Raising a lower bound a few operators at a time: 8 electrons in 6 orbitals of 2-azetidinone with its C2–N bond stretched to 2.00 Å

2-azetidinone (C₃H₅NO, SMILES O=C1CCN1, with its heavy atoms numbered from the left), with its C2–N bond stretched from 1.35 to 2.00 Å. Bond lengths in Å: O–C2 1.16. We keep 8 electrons in 6 localized RHF/6-31G orbitals, and freeze the other 30. Filled in the mean field: 1 = σ(C2–N), 2 = π(O–C2), 3 = p(O), 4 = sp(N). Empty: 5 = π*(O–C2), 6 = σ*(O–C2–N).

Let a_p and b_p remove an up and a down electron from orbital p, and E_pq = a_p†a_q + b_p†b_q. Then H = Σ h_pq E_pq + ½ Σ (pq|rs) (E_pq E_rs − δ_qr E_ps) is defined by these rounded integrals, with h_pq = h_qp and (pq|rs) = (qp|rs) = (rs|pq). Any others are set to zero. That can drop small repulsion integrals, apart from their mean field, which we add to h. With that and the rounding, this H is only a model of the active space. Energies are in millihartree.
h11 = −3058, h22 = −3290, h33 = −3338, h44 = −2929, h55 = −2788, h66 = −2832, h12 = 2, h13 = 96, h14 = −142, h16 = 15, h24 = 1, h25 = −194, h34 = −5, h36 = 81, h45 = 2, h46 = −102, h56 = 3
(11|11) = 554, (11|22) = 285, (11|33) = 275, (11|44) = 473, (11|55) = 346, (11|66) = 484, (22|22) = 604, (22|33) = 584, (22|44) = 190, (22|55) = 527, (22|66) = 395, (33|33) = 696, (33|44) = 192, (33|55) = 485, (33|66) = 399, (44|44) = 748, (44|55) = 225, (44|66) = 388, (55|55) = 562, (55|66) = 449, (66|66) = 522
(13|13) = 14, (14|14) = 39, (15|15) = 12, (16|16) = 149, (23|23) = 27, (25|25) = 156, (26|26) = 11, (35|35) = 14, (36|36) = 81, (46|46) = 26, (56|56) = 22
(11|14) = 32, (11|16) = 55, (11|25) = −59, (11|36) = 70, (11|45) = 12, (11|46) = 26, (22|13) = −22, (22|16) = −92, (22|25) = 106, (22|36) = −81, (22|45) = −24, (22|46) = 13, (33|13) = −14, (33|16) = −81, (33|24) = −10, (33|25) = 139, (33|36) = −133, (33|45) = −21, (33|46) = 12, (44|13) = 35, (44|14) = 15, (44|16) = 153, (44|25) = −29, (44|36) = 58, (44|45) = 52, (55|13) = −34, (55|16) = −113, (55|25) = −12, (55|36) = −16, (55|45) = −24, (55|46) = 17, (66|13) = −18, (66|14) = 18, (66|16) = −34, (66|25) = −43, (66|36) = 40, (66|46) = 21
(13|16) = 42, (13|25) = 17, (14|46) = 30, (15|56) = −15, (16|25) = 23, (16|45) = 24, (23|35) = 14, (23|56) = −13, (24|25) = −11, (25|36) = −88, (26|35) = −10

E₀ is the lowest energy of this finite-basis H for N↑ = 4 up and N↓ = 4 down electrons. Write u_p = a_p†a_p and d_p = b_p†b_p for the occupations. ⟨H⟩ is linear in the moments, the expectation values of normal-ordered products, which make up the reduced density matrices (RDMs). As H is real, we can take the state to be real, so that a product and its adjoint have the same moment. We also average every state over exchanging up and down, so that ⟨d1⟩ = ⟨u1⟩ and so on. Minimizing ⟨H⟩ over all values of the moments that meet a chosen set of necessary conditions is a semidefinite program, and gives a lower bound (the variational 2-RDM method, or bootstrap).

The N-representability conditions that we impose are:
- Sum rules: ⟨(N↑ − 4)X⟩ = ⟨(N↓ − 4)X⟩ = 0, where X is 1, a_p†a_q or b_p†b_q.
- Box bounds: a product of occupations has a moment between 0 and 1, and any other moment is within ±0.5.
- ⟨A†A⟩ ≥ 0 for each single operator A that is a product of one or two creators or annihilators.
- The square O†O has ⟨O†O⟩ ≥ 0 for every real combination O of the operators in a chosen basis, so that their moment matrix ⟨A†B⟩ is positive semidefinite. It has a block for each way of changing N↑ and N↓, up to exchanging them: a†a (with b†b and 1), a†b, aa, ba, a†a†, a†b†, a and a†. Complete blocks give the P (pair), Q (hole pair) and G (particle–hole) conditions.

This H is small enough to diagonalize, so we do that first. To make a trial state, we take the main kets of the exact lowest state, and optimize and round their amplitudes. This trial state, which we don't normalize, gives an upper bound. In its kets, pq creates the singlet pair a_p†b_q† + a_q†b_p†, and pp creates a_p†b_p†.
ψ = 100|11 22 33 44⟩ − 17|22 33 44 66⟩ − 15|11 33 44 55⟩ − 6|11 22 44 66⟩ + 5|11 25 36 44⟩ + 3|13 22 44 66⟩ + 3|33 44 55 66⟩ − 2|11 22 33 66⟩ + 2|11 22 36 44⟩ − 2|11 25 33 44⟩ − 2|11 25 44 66⟩ + 2|11 36 44 55⟩ − 2|14 22 33 66⟩ − 2|16 22 33 44⟩ − 2|16 22 33 45⟩ − |11 23 44 56⟩ + |13 25 44 66⟩ − |16 25 33 44⟩ − |22 33 45 66⟩
Its energy is U ≈ −14867.584, and its correlation energy, counted from its first ket, is 76. The orbitals hold 1.94, 1.94, 1.98, 2.00, 0.06 and 0.09 electrons, each rounded separately. By the gap we mean U minus the lower bound, and by a gain or loss a rise or fall of the lower bound. We also solve with complete blocks beforehand, and use that bound and E₀ to judge our progress and decide when to stop.

We start with the operators that come nearest to annihilating ψ, those whose ⟨A†A⟩ in ψ is under 0.5 times its average over all states with this number and spin:
Block a†a: all but the constant, u1, u2, u3, u4, a5†a1, a5†a2, a5†a3, a5†a4, a6†a1, a6†a2, a6†a3, a6†a4, d1, d2, d3, d4, b5†b1, b5†b2, b5†b3, b5†b4, b6†b1, b6†b2, b6†b3 and b6†b4
Block a†b: all but a5†b1, a5†b2, a5†b3, a5†b4, a6†b1, a6†b2, a6†b3 and a6†b4
Block aa: all but a2a1, a3a1, a4a1, a3a2, a4a2 and a4a3
Block ba: all but b1a1, b2a1, b3a1, b4a1, b1a2, b2a2, b3a2, b4a2, b1a3, b2a3, b3a3, b4a3, b1a4, b2a4, b3a4 and b4a4
Block a†a†: all but a5†a6†
Block a†b†: all but a5†b5†, a5†b6†, a6†b5† and a6†b6†
Block a: a5, a6
Block a†: all but a5† and a6†
The bound is then −15783.

At each step we look for single operators or small groups that would rule out the current minimizer, and shortlist them, mainly by cheap estimates that use ψ. We try each candidate by solving again, and keep the one that raises the bound most per operator. Those that we show or work through are picked afterwards: the winner, and a sample that favours large gains and violations. Choices are made before rounding, and ties or very near ties are broken arbitrarily. Gains, losses and computed bounds follow from the rounded gaps, so a very small gain or loss shows as zero. Moments, matrix entries, weights and other diagnostics are each rounded from unrounded values, so they can disagree in the last digits, or show as zero when small. Numbers are computed in floating point unless they are called proved. Proved bounds are rounded outwards, and the windows between them come from the printed numbers, as do percentages. By the minimizer we mean the optimal moments, taken near their analytic centre if they aren't unique.

In tables, O combines the new operators, and perhaps some already in the basis, so that its square has a negative average at the minimizer.

Steps 1 to 9, showing only what we keep:
step | gap | add | O | ⟨O†O⟩ | in ψ | gain
1 | 915 | a5†a2 | a1†a6 + b1†b6 + 0.7 a5†a2 | −0.91 | 0.51 | 443
2 | 472 | a6†b6† | a2†b2† + a4†b4† + 0.9 a6†b6† | −1.3 | 0.76 | 217
3 | 255.4 | a5†b6† | a4†b1† − 0.9 a3†b2† + 0.8 a5†b6† | −1.0 | 0.56 | 97.7
4 | 157.7 | a5†a6† | a1†a4† − 0.5 a5†a6† | −0.29 | 0.22 | 57.6
5 | 100.1 | a5†b5† | a3†b3† + 0.9 a1†b1† + 0.8 a5†b5† | −0.84 | 0.66 | 32.0
6 | 68.1 | a6†a3 | b2†b5 − 0.9 b3†b6 + 0.3 a5†a2 − 0.3 a6†a3 | −0.070 | 0.058 | 16.7
7 | 51.4 | d3, b5†b2, b6†b1 | a1†a6 + 0.5 a2†a5 + 0.3 b6†b1 + 0.2 b5†b2 + 0.1 d3 | −0.046 | 0.036 | 28.9
8 | 22.47 | u1 | b2†b5 + 0.45 d3 − 0.4 u1 − 0.2 u6 + 0.18 a5†a2 − 0.1 a6†a3 | −0.0021 | 0.0089 | 5.60
9 | 16.87 | b6†b3 | (no short one found with round coefficients and a sizeable violation) | – | – | 3.43

The dual solution is a certificate: it writes ⟨H⟩ as the bound plus nonnegative terms, such as weighted squares. A term's slack is its value in ψ, so the slacks add up to the gap and show where the bound, or ψ, falls short. In a tight certificate, an operator's square can therefore have a large weight only if the operator nearly annihilates ψ. A certificate's split into squares isn't unique, so squares that we quote in different places can come from different splits. If a square averages to −v at the minimizer, forcing it up to zero should raise the bound by about kv²/2, where k is its stiffness. A new operator often gains more than that, since it allows other squares too. One extra solve gives the stiffness of every square: 1/k = gᵀ(∇²Φ)⁻¹g, where g is the gradient of that average with respect to the independent moments, and Φ = −μ Σ log det is the interior-point solver's barrier, summed over the blocks and scalar inequalities, at the central path's point with μ = gap/200.

Step 10. The gap is 13.44. We try 26 candidates, and show 8.
Terms with most slack, taking at most one from each block: the square of a1†a6 + 0.33 b2†b5 + 0.32 a2†a5 + 0.29 b4†b5 + … with weight 308 has 2.5; the square of a3†b2† − 0.94 a4†b1† + 0.56 a2†b3† − 0.48 a6†b4† + … with weight 151 has 2.3.
The off-diagonal moments that lower the minimizer's energy most, relative to ψ, are ⟨d4a4†a5⟩ = −0.029 (0.002 in ψ; coefficient 208 in ⟨H⟩, counting every term with this moment), ⟨a2†b3†b6a5⟩ = 0.073 (0.055 in ψ; coefficient −352 in ⟨H⟩) and ⟨d4a1†a6⟩ = −0.026 (−0.016 in ψ; coefficient 612 in ⟨H⟩).
add | lowest eigenvector of the enlarged matrix | eigenvalue −v | eigenvector's square in ψ | k | kv²/2 | gain
u2 | 0.5 u2 − 0.4 u1 − 0.3 u6 + 0.3 u5 + … | −0.015 | 0.0071 | 13000 | 1.5 | 3.35
u3 | 0.5 a1†a6 + 0.4 b3†b6 + 0.4 u1 − 0.3 u3 + … | −0.0010 | 0.0050 | 140000 | 0.07 | 0.33
a6†a2 | 0.7 b3†b5 + 0.4 a1†a5 − 0.3 a2†a6 − 0.08 a6†a2 + … | −0.0035 | 0.0050 | 12000 | 0.07 | 0.18
d2 | 0.5 d2 − 0.4 u1 − 0.4 d6 + 0.4 d5 + … | −0.015 | 0.0070 | 13000 | 1.5 | 3.13
a5†b2, a6†b3 | 0.7 a3†b6 − 0.6 a2†b5 + 0.2 a5†b2 − 0.1 a1†b6 + … | −0.018 | 0.0062 | 4300 | 0.70 | 1.08
a5†b3 | 0.6 a2†b6 − 0.5 a5†b6 − 0.4 a4†b1 + 0.06 a5†b3 + … | −0.0018 | 0.0077 | 38000 | 0.06 | 0.13
b2a2 | 0.9 b5a5 − 0.2 b5a2 − 0.2 b2a5 + 0.1 b2a2 + … | −0.014 | 0.0012 | 5100 | 0.50 | 0.54
a6†b5† | 0.6 a2†b3† + 0.6 a3†b2† − 0.3 a1†b4† − 0.1 a6†b5† + … | −0.013 | 0.012 | 16000 | 1.4 | 1.35
We keep u2, which counts the up electrons in π(O–C2). To see why u1 and u2 go together, note that u1|11 22 33 44⟩ = u2|11 22 33 44⟩. So this ket of ψ is annihilated by u1 − u2. Its square averages to 0.058 in ψ, against 1.0 for u1 alone. The new certificate has u2 in the square of a1†a6 + 0.94 u1 − 0.93 u2 + 0.68 b3†b6 + …, with weight 104.

Step 11. The gap is 10.09. We try 29 candidates, and show 10.
Slack in each block or other part of the certificate, leaving out any that rounds to zero: a†a 4.4, a†b 0.7, a†a† 0.9, a†b† 4.1.
The minimizer has ⟨a2†b3†b5a6⟩ = 0.06 (0.01 in ψ; coefficient −40 in ⟨H⟩) and ⟨u2d5⟩ = 0.021 (0.008 in ψ). For A = a3†b6, B = a2†b5, C = a5†b2 and D = a6†b3,
⟨A†A⟩ = ⟨u6⟩ − ⟨u3d6⟩ = 0.006
⟨A†B⟩ = −⟨a2†b6†b5a3⟩ = −0.002, ⟨B†B⟩ = ⟨u5⟩ − ⟨u2d5⟩ = 0.025
⟨A†C⟩ = −⟨a2†b3†b5a6⟩ = −0.063, ⟨B†C⟩ = −⟨a2†b2†b5a5⟩ = 0.146, ⟨C†C⟩ = ⟨u2⟩ − ⟨u2d5⟩ = 0.95
⟨A†D⟩ = −⟨a3†b3†b6a6⟩ = 0.068, ⟨B†D⟩ = −⟨a2†b3†b5a6⟩ = −0.06, ⟨C†D⟩ = −⟨a2†b6†b5a3⟩ = 0.00, ⟨D†D⟩ = ⟨u3⟩ − ⟨u3d6⟩ = 0.94
So O = A − 0.9B + 0.2C − 0.1D has ⟨O†O⟩ = −0.025, against 0.0072 in ψ.
Adding a5†b2 and a6†b3 would give the enlarged matrix the lowest eigenvalue −0.015, whose eigenvector's square has stiffness 6300, which suggests a gain of 0.71. They gain 0.98, and separately they gain 0.54 and 0.10.
Other candidates:
add | eigenvector | −v | in ψ | k | kv²/2 | gain
a5†a1 | 0.6 a4†a6 − 0.5 b1†b5 − 0.3 b4†b6 − 0.06 a5†a1 + … | −0.0017 | 0.0050 | 24000 | 0.03 | 0.14
a5†a3 | 0.8 b2†b6 − 0.3 a2†a6 − 0.2 a3†a5 − 0.08 a5†a3 + … | −0.0032 | 0.0062 | 16000 | 0.08 | 0.23
a5†a4, a6†a1, b5†b4 | 0.7 a1†a6 + 0.7 b1†b6 + 0.2 a4†a5 + 0.2 b4†b5 + … | −0.013 | 0.0058 | 12000 | 1.0 | 2.15
a6†a1, b5†b4 | 0.6 a1†a6 + 0.6 b1†b6 + 0.2 a4†a5 + 0.2 b4†b5 + … | −0.0086 | 0.0046 | 22000 | 0.81 | 1.67
a6†a2 | 0.7 b3†b5 − 0.4 b2†b6 + 0.3 a1†a5 − 0.08 a6†a2 + … | −0.0033 | 0.0056 | 19000 | 0.10 | 0.23
a6†a4 | 0.6 a1†a5 − 0.5 b4†b6 − 0.2 b6†b5 − 0.05 a6†a4 + … | −0.0015 | 0.0044 | 26000 | 0.03 | 0.13
b5†b3 | 0.8 a2†a6 − 0.3 b2†b6 − 0.2 b3†b5 − 0.08 b5†b3 + … | −0.0031 | 0.0061 | 16000 | 0.08 | 0.22
b2a2 | 0.8 b5a5 − 0.3 b6a1 − 0.3 b1a6 + 0.1 b2a2 + … | −0.010 | 0.0042 | 5400 | 0.27 | 0.25
a6†b5† | 0.6 a2†b3† + 0.6 a3†b2† − 0.3 a1†b4† − 0.1 a6†b5† + … | −0.011 | 0.010 | 18000 | 1.1 | 1.09
We keep a6†b5†, which puts a pair into π*(O–C2) and σ*(O–C2–N). Note that a3†b2†|11 25 36 44⟩ = a6†b5†|11 22 33 44⟩. These kets have amplitudes 5 and 100 in ψ, so they cancel in a3†b2† − 0.05 a6†b5†. Its square averages to 0.0011 in ψ, against 0.0043 for a3†b2† alone. The new certificate has a6†b5† in the square of a3†b2† − 0.76 a1†b4† + 0.57 a2†b3† − 0.11 a6†b5† + …, with weight 157, and its cross terms with a6†b5† supply −20 of the coefficient −40 of ⟨a2†b3†b5a6⟩ in ⟨H⟩.

Step 12. The gap is 9.00. We try 30 candidates, and show 9.
Terms with most slack: the square of a1†a6 + 0.68 a2†a5 + 0.55 b2†b5 − 0.49 a3†a6 + … with weight 290 has 1.9; the square of a3†b3† + 0.88 a1†b1† + 0.66 a2†b2† + 0.25 a6†b6† + … with weight 166 has 0.9; the square of a1†b1 − 0.43 a6†b6 + 0.39 a1†b5 + 0.37 a5†b6 + … with weight 79 has 0.5.
Off the diagonal, the energy is lowered most by ⟨d4a4†a5⟩ = −0.04 (0.00 in ψ; coefficient 208 in ⟨H⟩), ⟨a4†a6⟩ = 0.019 (0.000 in ψ; coefficient −408 in ⟨H⟩) and ⟨d3a2†a5⟩ = −0.020 (−0.013 in ψ; coefficient 556 in ⟨H⟩).
The minimizer has ⟨u1d6⟩ = 0.018 (0.014 in ψ) and ⟨a1†b5†b6a5⟩ = 0.007 (0.000 in ψ; coefficient −60 in ⟨H⟩). For A = a1†b6, B = a5†b5, C = a2†b5 and D = a6†b1,
⟨A†A⟩ = ⟨u6⟩ − ⟨u1d6⟩ = 0.02846
⟨A†B⟩ = −⟨a1†b5†b6a5⟩ = −0.0074, ⟨B†B⟩ = ⟨u5⟩ − ⟨u5d5⟩ = 0.0263
⟨A†C⟩ = −⟨a1†b5†b6a2⟩ = −0.0020, ⟨B†C⟩ = −⟨d5a2†a5⟩ = −0.0076, ⟨C†C⟩ = ⟨u5⟩ − ⟨u2d5⟩ = 0.025
⟨A†D⟩ = −⟨a1†b1†b6a6⟩ = 0.1606, ⟨B†D⟩ = −⟨a1†b5†b6a5⟩ = −0.0074, ⟨C†D⟩ = −⟨a1†b2†b6a5⟩ = 0.0012, ⟨D†D⟩ = ⟨u1⟩ − ⟨u1d6⟩ = 0.949
So O = A + 0.3B + 0.2C − 0.17D has ⟨O†O⟩ = −0.00083, against 0.0027 in ψ.
Adding a6†b1 would give eigenvalue −0.0025 and stiffness 10000, so we expect 0.03. It gains 0.06.
Other candidates:
add | eigenvector | −v | in ψ | k | kv²/2 | gain
u4 | 0.5 a1†a6 + 0.5 u4 − 0.4 b2†b5 − 0.3 d3 + … | −0.0039 | 0.0022 | 43000 | 0.33 | 0.87
a6†a1 | 0.5 a1†a6 + 0.5 b1†b6 + 0.4 a4†a5 + 0.1 a6†a1 + … | −0.0056 | 0.0048 | 30000 | 0.47 | 0.86
a6†a1, b5†b4 | 0.6 a1†a6 + 0.6 b1†b6 + 0.3 a4†a5 + 0.2 b4†b5 + … | −0.010 | 0.0057 | 19000 | 1.0 | 1.91
d4 | 0.6 a1†a6 + 0.5 d4 − 0.4 a2†a5 − 0.3 d3 + … | −0.0038 | 0.0023 | 45000 | 0.32 | 0.88
b5†b4 | 0.8 a1†a6 − 0.4 a2†a5 + 0.2 b1†b6 + 0.07 b5†b4 + … | −0.0041 | 0.0062 | 46000 | 0.39 | 0.86
a5†b2 | 0.7 a2†b5 − 0.4 a3†b6 − 0.3 a3†b3 − 0.1 a5†b2 + … | −0.0039 | 0.0013 | 13000 | 0.10 | 0.21
b1a1 | 0.9 b6a6 + 0.4 b5a5 − 0.2 b6a1 + 0.1 b1a1 + … | −0.0025 | 0.011 | 3700 | 0.01 | 0.02
b2a2 | 0.8 b5a5 − 0.3 b6a1 − 0.3 b1a6 + 0.1 b2a2 + … | −0.010 | 0.0039 | 5700 | 0.29 | 0.32
We keep a6†a1 and b5†b4.

Step 13. The gap is 7.09. We try 29 candidates.
Slack by part: a†a 3.6, a†b 0.6, a†a† 0.7, a†b† 2.2.
As a check, we then solve for each operator not yet in block a†a, with these gains: the constant → 0.27; u3 → 0.14; u4 → 0.60; a5†a1 → 0.15; a5†a3 → 0.04; a5†a4 → 0.50; a6†a2 → 0.04; a6†a4 → 0.33; d1 → 0.17; d2 → 0.18; d4 → 0.49; b5†b1 → 0.15; b5†b3 → 0.04; b6†b2 → 0.04; b6†b4 → 0.34.
And for each not yet in block a†b: a5†b1 → 0.08; a5†b2 → 0.15; a5†b3 → 0.01; a5†b4 → 0.00; a6†b1 → 0.04; a6†b2 → 0.00; a6†b3 → 0.08; a6†b4 → 0.05.
And for each not yet in block ba: b1a1 → 0.00; b2a1 → 0.00; b3a1 → 0.00; b4a1 → 0.00; b1a2 → 0.00; b2a2 → 0.37; b3a2 → 0.00; b4a2 → 0.00; b1a3 → 0.00; b2a3 → 0.00; b3a3 → 0.00; b4a3 → 0.00; b1a4 → 0.00; b2a4 → 0.00; b3a4 → 0.00; b4a4 → 0.00.
The best of these is also the best of our candidates. We keep u4, which counts the up electrons in sp(N). Note that d3|11 22 33 44⟩ = u4|11 22 33 44⟩. So this ket of ψ is annihilated by d3 − u4. Its square averages to 0.013 in ψ, against 1.0 for d3 alone. The new certificate has u4 in the square of a1†a6 + 0.77 u4 − 0.62 d3 − 0.59 b2†b5 + …, with weight 159.

Step 14. The gap is 6.49. We try 29 candidates, and show 9.
Terms with most slack: the square of b2†b5 + 0.69 a2†a5 + 0.61 a1†a6 − 0.57 a3†a6 + … with weight 241 has 1.4; the square of a3†b3† + 0.79 a1†b1† + 0.61 a2†b2† + 0.23 a6†b6† + … with weight 185 has 1.0; the square of a4†b1 + 0.5 a1†b5 + 0.5 a1†b1 + 0.42 a5†b6 + … with weight 63 has 0.31.
Off the diagonal, the energy is lowered most by ⟨a4†a6⟩ = 0.015 (0.000 in ψ; coefficient −408 in ⟨H⟩), ⟨d3a2†a5⟩ = −0.021 (−0.013 in ψ; coefficient 556 in ⟨H⟩), ⟨u3a2†a5⟩ = −0.021 (−0.013 in ψ; coefficient 500 in ⟨H⟩) and ⟨d2a2†a5⟩ = −0.022 (−0.014 in ψ; coefficient 424 in ⟨H⟩).
The minimizer has ⟨a1†b6†b5a5⟩ = 0.0076 (0.000 in ψ; coefficient −60 in ⟨H⟩), ⟨u1d6⟩ = 0.015, ⟨u2d2⟩ = 0.96, ⟨u5d5⟩ = 0.0226, ⟨a1†b6†b2a2⟩ = −0.002, ⟨a1†b6†b1a6⟩ = 0.002 and ⟨a2†b2†b5a5⟩ = −0.149. For O = b5a5 − 0.3 b6a1 − 0.3 b1a6 + 0.15 b2a2,
⟨O†O⟩ = ⟨u5d5⟩ + 0.18⟨u1d6⟩ + 0.0225⟨u2d2⟩ − 1.2⟨a1†b6†b5a5⟩ + 0.3⟨a2†b2†b5a5⟩ + 0.18⟨a1†b6†b1a6⟩ − 0.18⟨a1†b6†b2a2⟩ = 0.0469 (diagonal) − 0.0531 (cross terms) = −0.0062, against 0.0039 in ψ.
Adding b2a2 would give eigenvalue −0.0081 and stiffness 7000, so we expect 0.23. It gains 0.30.
Other candidates:
add | eigenvector | −v | in ψ | k | kv²/2 | gain
1 | 0.5 u1 + 0.3 b3†b6 + 0.3 d6 − 0.6 + … | −0.00024 | 0.00063 | 830000 | 0.02 | 0.11
a5†a1, b6†b2 | 0.6 b1†b5 − 0.4 a2†a6 − 0.4 a4†a6 + 0.3 a3†a5 + … | −0.0016 | 0.0036 | 34000 | 0.04 | 0.14
a5†a4 | 0.7 a1†a6 + 0.6 b1†b6 + 0.3 u4 + 0.04 a5†a4 + … | −0.0011 | 0.0012 | 370000 | 0.22 | 0.37
a6†a2, b5†b1 | 0.5 a1†a5 − 0.4 b2†b6 − 0.4 b4†b6 + 0.3 b3†b5 + … | −0.0016 | 0.0035 | 34000 | 0.04 | 0.15
b6†b4 | 0.6 a1†a6 + 0.5 b1†b5 − 0.5 a4†a6 − 0.04 b6†b4 + … | −0.0012 | 0.0024 | 99000 | 0.07 | 0.25
a5†b2, a6†b3 | 0.7 a3†b6 − 0.6 a2†b5 + 0.2 a3†b3 − 0.2 a5†b5 + … | −0.0057 | 0.0014 | 8400 | 0.14 | 0.26
a6†b3 | 0.7 a3†b6 + 0.5 a3†b3 − 0.2 a5†b5 − 0.05 a6†b3 + … | −0.0012 | 0.0013 | 28000 | 0.02 | 0.06
b1a1, b2a2 | 0.8 b5a5 + 0.5 b6a6 − 0.1 b6a1 − 0.1 b1a6 + … | −0.013 | 0.0043 | 3100 | 0.26 | 0.47
We keep a5†a4, which moves an electron from sp(N) to π*(O–C2).

Step 15. The gap is 6.12. We try 28 candidates, and show 8.
The minimizer has ⟨a1†b6†b5a5⟩ = 0.0083 (0.000 in ψ; coefficient −60 in ⟨H⟩), ⟨u1d6⟩ = 0.015, ⟨u2d2⟩ = 0.96, ⟨u5d5⟩ = 0.0228, ⟨a1†b6†b2a2⟩ = −0.002, ⟨a1†b6†b1a6⟩ = 0.002 and ⟨a2†b2†b5a5⟩ = −0.149. For O = b5a5 − 0.3 b6a1 − 0.3 b1a6 + 0.15 b2a2,
⟨O†O⟩ = ⟨u5d5⟩ + 0.18⟨u1d6⟩ + 0.0225⟨u2d2⟩ − 1.2⟨a1†b6†b5a5⟩ + 0.3⟨a2†b2†b5a5⟩ + 0.18⟨a1†b6†b1a6⟩ − 0.18⟨a1†b6†b2a2⟩ = 0.0471 (diagonal) − 0.0539 (cross terms) = −0.0068, against 0.0039 in ψ.
Adding b2a2 would give eigenvalue −0.0083 and stiffness 7100, so we expect 0.24. It gains 0.32.
Gains from other candidates: u3 → 0.14; b6†b4 → 0.25; a5†b2 → 0.11; a5†b2 and a6†b3 → 0.26; a6†b3 → 0.07; a6†b4 → 0.04; b1a1 and b2a2 → 0.49.
We keep b2a2, which takes a pair from π(O–C2). Note that b5a5|11 33 44 55⟩ = b2a2|11 22 33 44⟩. These kets have amplitudes −15 and 100 in ψ, so they cancel in b5a5 + 0.15 b2a2. Its square averages to 0.0012 in ψ, against 0.022 for b5a5 alone. The new certificate has b2a2 in the square of b5a5 − 0.21 b6a1 − 0.21 b1a6 + 0.15 b2a2 + …, with weight 62.

Step 16. The gap is 5.80. We try 29 candidates, and show 6.
add | eigenvector | −v | in ψ | k | kv²/2 | gain
a6†a4 | 0.5 b1†b6 − 0.5 b4†b6 + 0.4 a1†a5 − 0.04 a6†a4 + … | −0.0011 | 0.0020 | 140000 | 0.08 | 0.20
d2 | 0.4 u1 − 0.3 d2 + 0.3 b3†b6 − 0.3 d5 + … | −0.00093 | 0.00089 | 180000 | 0.08 | 0.39
a5†b1 | 0.5 a4†b6 + 0.5 a1†b5 + 0.4 a4†b1 − 0.03 a5†b1 + … | −0.00051 | 0.0025 | 36000 | <0.01 | 0.01
b1a1 | 0.7 b5a5 + 0.6 b6a6 + 0.1 b1a1 + 0.1 b2a2 + … | −0.0065 | 0.0042 | 4900 | 0.10 | 0.17
b1a1, b3a3 | 0.7 b6a6 + 0.6 b5a5 + 0.1 b1a1 + 0.1 b2a2 + … | −0.011 | 0.0043 | 4500 | 0.27 | 0.34
b2a4 | 0.9 b5a5 − 0.2 b6a1 − 0.2 b1a6 − 0.012 b2a4 + … | −0.00013 | 0.0021 | 84000 | <0.01 | 0.01
We keep d2, which counts the down electrons in π(O–C2). Note that d2|11 22 33 44⟩ = u4|11 22 33 44⟩. So this ket of ψ is annihilated by d2 − u4. Its square averages to 0.031 in ψ, against 1.0 for d2 alone. The new certificate has d2 in the square of b2†b5 + 0.92 a2†a5 + 0.81 d2 − 0.79 u4 + …, with weight 120.

Step 17. The gap is 5.41. We try 29 candidates, and show 9.
The minimizer has ⟨a1†b1†b5a5⟩ = −0.030 (0.000 in ψ; coefficient 24 in ⟨H⟩), ⟨a2†b2†b6a6⟩ = −0.030 (0.000 in ψ; coefficient 22 in ⟨H⟩), ⟨u1d1⟩ = 0.97, ⟨u2d2⟩ = 0.96, ⟨u5d5⟩ = 0.0259, ⟨u6d6⟩ = 0.0321, ⟨a1†b1†b2a2⟩ = 0.010, ⟨a1†b1†b6a6⟩ = −0.162, ⟨a2†b2†b5a5⟩ = −0.148 and ⟨a5†b5†b6a6⟩ = 0.0007. For O = b5a5 + 0.9 b6a6 + 0.2 b1a1 + 0.2 b2a2,
⟨O†O⟩ = ⟨u5d5⟩ + 0.81⟨u6d6⟩ + 0.04⟨u1d1⟩ + 0.04⟨u2d2⟩ + 1.8⟨a5†b5†b6a6⟩ + 0.4⟨a1†b1†b5a5⟩ + 0.4⟨a2†b2†b5a5⟩ + 0.36⟨a1†b1†b6a6⟩ + 0.36⟨a2†b2†b6a6⟩ + 0.08⟨a1†b1†b2a2⟩ = 0.1291 (diagonal) − 0.1383 (cross terms) = −0.0092, against 0.013 in ψ.
Adding b1a1 would give eigenvalue −0.0062 and stiffness 6900, so we expect 0.13. It gains 0.23.
Gains from other candidates: a5†a3 → 0.03; a6†a2 → 0.03; b6†b2 → 0.03; b6†b4 → 0.20; a5†b2 and a6†b3 → 0.32; a6†b3 → 0.09; b1a1 and b3a3 → 0.36; b3a3 → 0.09.
We keep b1a1, which takes a pair from σ(C2–N).

Step 18. The gap is 5.18. We try 27 candidates, and show 7.
Slack by part: a†a 2.5, a†b 0.4, ba 0.2, a†a† 0.4, a†b† 1.7.
add | eigenvector | −v | in ψ | k | kv²/2 | gain
1 | 0.4 b3†b6 + 0.4 u1 + 0.3 d3 − 0.6 + … | −0.00016 | 0.00041 | 670000 | 0.01 | 0.03
a5†a3, b5†b3 | 0.7 a2†a6 − 0.7 b2†b6 + 0.1 a3†a5 − 0.1 b3†b5 + … | −0.0027 | 0.0018 | 11000 | 0.04 | 0.05
b6†b4 | 0.7 a1†a6 − 0.4 a4†a6 + 0.3 b1†b5 − 0.04 b6†b4 + … | −0.00090 | 0.0014 | 150000 | 0.06 | 0.20
a5†b2 | 0.6 a2†b5 − 0.5 a3†b6 − 0.4 a3†b3 − 0.1 a5†b2 + … | −0.0024 | 0.0014 | 28000 | 0.08 | 0.17
a5†b2, a6†b3 | 0.7 a3†b6 − 0.6 a2†b5 − 0.2 a5†b5 + 0.2 a3†b3 + … | −0.0054 | 0.0012 | 12000 | 0.17 | 0.34
a6†b1 | 0.7 a1†b6 + 0.4 a5†b5 − 0.3 a3†b6 − 0.1 a6†b1 + … | −0.0028 | 0.0020 | 24000 | 0.09 | 0.18
b3a3 | 0.8 b6a6 + 0.6 b5a5 + 0.1 b1a1 + 0.07 b3a3 + … | −0.0032 | 0.0044 | 21000 | 0.11 | 0.13
We keep b6†b4, which moves an electron from sp(N) to σ*(O–C2–N).

With 21 operators added, the bound is −14872.56 and the gap is 4.98. We stop here, because little is left to gain in this way.

To judge what completing one block would gain, we can add up kv²/2 over the negative eigenvectors that it would have at the last minimizer:
block | lowest eigenvalue | Σ kv²/2 | gain
a†a | −0.0038 | 0.12 | 0.32
a†b | −0.0056 | 0.19 | 0.54
aa | 0.0036 | 0 | 0.00
ba | −0.0049 | 0.22 | 0.42
Completing every block, which gives all of P, Q and G, would leave a gap of 4.06. Adding the T1 and T2 conditions as well, ⟨O†O + OO†⟩ ≥ 0 for every cubic O, would leave 1.488.

To see which of the first 17 choices still matter, we take each out of the final basis in turn:
operators | gain when added | loss if removed now
a5†a2 | 443 | 4.57
a6†b6† | 217 | 10.38
a5†b6† | 97.7 | 1.45
a5†a6† | 57.6 | 1.68
a5†b5† | 32.0 | 15.54
a6†a3 | 16.7 | 3.83
d3, b5†b2, b6†b1 | 28.9 | 8.88
u1 | 5.60 | 2.99
b6†b3 | 3.43 | 3.89
u2 | 3.35 | 0.12
a6†b5† | 1.09 | 1.45
a6†a1, b5†b4 | 1.91 | 1.31
u4 | 0.60 | 0.46
a5†a4 | 0.37 | 0.40
b2a2 | 0.32 | 0.68
d2 | 0.39 | 0.43
b1a1 | 0.23 | 0.23

The sum-of-squares certificate for the conditions that we chose, rounded to rational numbers and verified in exact arithmetic, proves E₀ ≥ −14872.57. These are some of its main squares:
weight | operator | slack
439 | a1†a6 + 0.43 u4 + 0.38 b1†b6 − 0.29 d5 + … | 0.6
307 | a2†a5 + 0.7 b2†b5 − 0.57 a3†a6 + 0.5 d3 + … | 1.0
295 | a1†b1† + 0.28 a1†b6† + 0.28 a6†b1† + 0.17 a6†b6† + … | 0.2
290 | a3†a5† − 0.51 a2†a6† − 0.26 a1†a5† + 0.12 a1†a2† + … | 0.3
103 | b5a5 − 0.21 b5a2 − 0.21 b2a5 + 0.21 b6a6 + … | 0.2
103 | b3†b6 + 0.63 u1 + 0.45 b1†b6 + 0.44 u6 + … | 0.2
Since a1†a6 puts an electron into the nearly full σ(C2–N), it nearly annihilates ψ, and its square averages to only 0.031 there.

With the trial state, we have proved −14872.57 ≤ E₀ ≤ −14867.58, a window of 4.99, or 6.6% of ψ's correlation energy. Our earlier diagonalization gave E₀ ≈ −14868.98, so the lower bound is off by 3.59 and the upper by 1.40.